Two-sided bounds on the ionization energies of LiNC

LiNC is linear, in the order Li–N–C along z. It has Li–N = 1.75 Å and N–C = 1.18 Å. Ĥ is the Coulomb Hamiltonian of 10 electrons (6 more are frozen) in 9 orbitals: 4σ² 5σ² 1π⁴ 6σ² of Hartree–Fock (RHF) in cc-pVDZ, and the span of their 4 most occupied MP2 natural virtuals. Its rounded integrals define a finite-basis problem, not the continuum one. Energies are in eV, with totals counted from E(RHF) = −99.792 Eh. The Fock levels are 4σ −31.01 (58% on N), 5σ −16.26 (76% on N), 1π −11.07 (65% on N), 6σ −10.72 (84% on C), 2π 11.55 (65% on C), 7σ 19.49 and 8σ 32.89 (56% on C). Percentages are uncertified weights of orbitals on atoms and, below, of vectors in excitations i → a of the RHF determinant (only the largest are listed).

ψ is the lowest of 1436 ¹A₁ states (in C₂v). Bound the vertical ionization energies I₁ ≤ I₂ ≤ …, counted within each symmetry, to ²A₁ and ²B₂ states of LiNC⁺ in the same orbitals, with trial spaces of up to n + 1 holes and n particles (1h, 2h1p, …) and sharp floors under higher levels. Bounds are rounded outwards. Widths are taken from the printed bounds; other table entries, intermediate steps and diagnostics use unrounded values.

As exceptions, the intervals for I + ε and comparisons between bounds come from the printed numbers. In the tables, the Ritz value θ₁ is an upper bound, and so is rounded up.

A converged Temple bound fixes ψ's energy at −3.5495. Counted from there, Ritz values θ_j are upper bounds on I_j. Let W be the Gram matrix of their residuals, with W₁₁ = σ₁². Let β_m be level m + 1, rounded down after an untimed diagonalization and proved by a Cholesky factorization, so that I_(m+1) ≥ β_m. If θ_m < β_m, the eigenvalues of the m×m matrix θ_j δ_jk − W_jk/√((β_m − θ_j)(β_m − θ_k)) are lower bounds on I₁ to I_m (Lehmann; Temple for m = 1).

²A₁ has 2308 states, beginning with 88% 6σ hole, 84% 5σ hole, 86% 1π 6σ → 2π and 94% 1π 6σ → 2π, and β₁ = 14.42, β₂ = 19.43 and β₃ = 20.16. The bare 6σ hole has θ = 10.723 + 3.550, and 20% of its variance is from 2h1p terms; its largest part is 27% 1π² 6σ → 2π². At 4h3p, θ₁ = 9.805, θ₂ = 14.510, W₁₁ = 19.29, W₂₂ = 8.195 and |W₁₂| = 4.233. Temple gives I₁ ≥ 9.805 − 19.29/(14.42 − 9.805) ≈ 5.62. For m = 2 the diagonal is 9.805 − 19.29/9.625 = 7.80 and 14.510 − 8.195/4.920 = 12.84, and the coupling 4.233/√(9.625×4.920) = 0.615, so I₁ ≥ 7.72 and I₂ ≥ 12.91.
space | size | ms | θ₁ | σ₁ | I₁ ≥ (m = 1) | I₁ ≥ (m = 2) | I₁ ≥ (m = 3) | I₂ without β₁
1h | 3 | 15 | 14.28 | 15.5 | −1616 | – | – | ≤ 19.82
2h1p | 37 | 15 | 12.72 | 13.3 | −91.68 | −31.36 | – | [−11.83, 16.74]
3h2p | 229 | 18 | 10.01 | 5.85 | 2.26 | 3.67 | – | [6.38, 15.05]
4h3p | 767 | 69 | 9.81 | 4.39 | 5.62 | 7.72 | 5.65 | [12.91, 14.52]
5h4p | 1541 | 430 | 9.63 | 1.27 | 9.28 | 9.45 | 9.45 | [13.86, 14.45]
6h5p | 2079 | 1400 | 9.614 | 0.826 | 9.471 | 9.543 | 9.548 | [14.395, 14.427]
At 6h5p, m = 3 is 2.2 times as tight as Temple.

²B₂ has 2200 states, beginning with 92% 1π hole, 60% 6σ² → 2π, 88% 1π² → 2π and 94% 1π² → 2π, and β₁ = 20.73, β₂ = 21.13 and β₃ = 22.36. The bare 1π hole has θ = 11.071 + 3.550, and 18% of its variance is from 2h1p terms; its largest part is 16% 1π³ → 2π². At 3h2p, Temple gives I₁ ≥ 11.395 − 5.027²/(20.73 − 11.395) ≈ 8.68.
space | size | ms | θ₁ | σ₁ | I₁ ≥ (m = 1) | I₁ ≥ (m = 2) | I₁ ≥ (m = 3)
1h | 1 | 5 | 14.63 | 14.0 | −17.54 | – | –
2h1p | 26 | 14 | 13.53 | 11.7 | −5.63 | – | –
3h2p | 200 | 16 | 11.40 | 5.03 | 8.68 | – | –
4h3p | 725 | 59 | 11.21 | 2.91 | 10.31 | −48.22 | 10.11
5h4p | 1475 | 390 | 11.14 | 1.12 | 11.00 | 9.03 | 11.01
6h5p | 2000 | 1200 | 11.1235 | 0.314 | 11.1131 | 11.1134 | 11.1146
At 4h3p, m = 2 is 66 times looser than Temple.

The best bounds, including those from β, compare with Koopmans' theorem (ε is the Fock level, as rounded) as follows, for the distinct tabulated levels enclosed to within 2 eV:
state | largest part | I | width/I | Koopmans' −ε | I + ε
1 ²A₁ | 88% 6σ hole | [9.548, 9.614] | 0.69% | 10.72 | [−1.172, −1.106]
1 ²B₂ | 92% 1π hole | [11.1146, 11.1235] | 0.080% | 11.07 | [0.0446, 0.0535]
2 ²A₁ | 84% 5σ hole | [14.42, 14.427] | 0.049% | 16.26 | [−1.840, −1.833]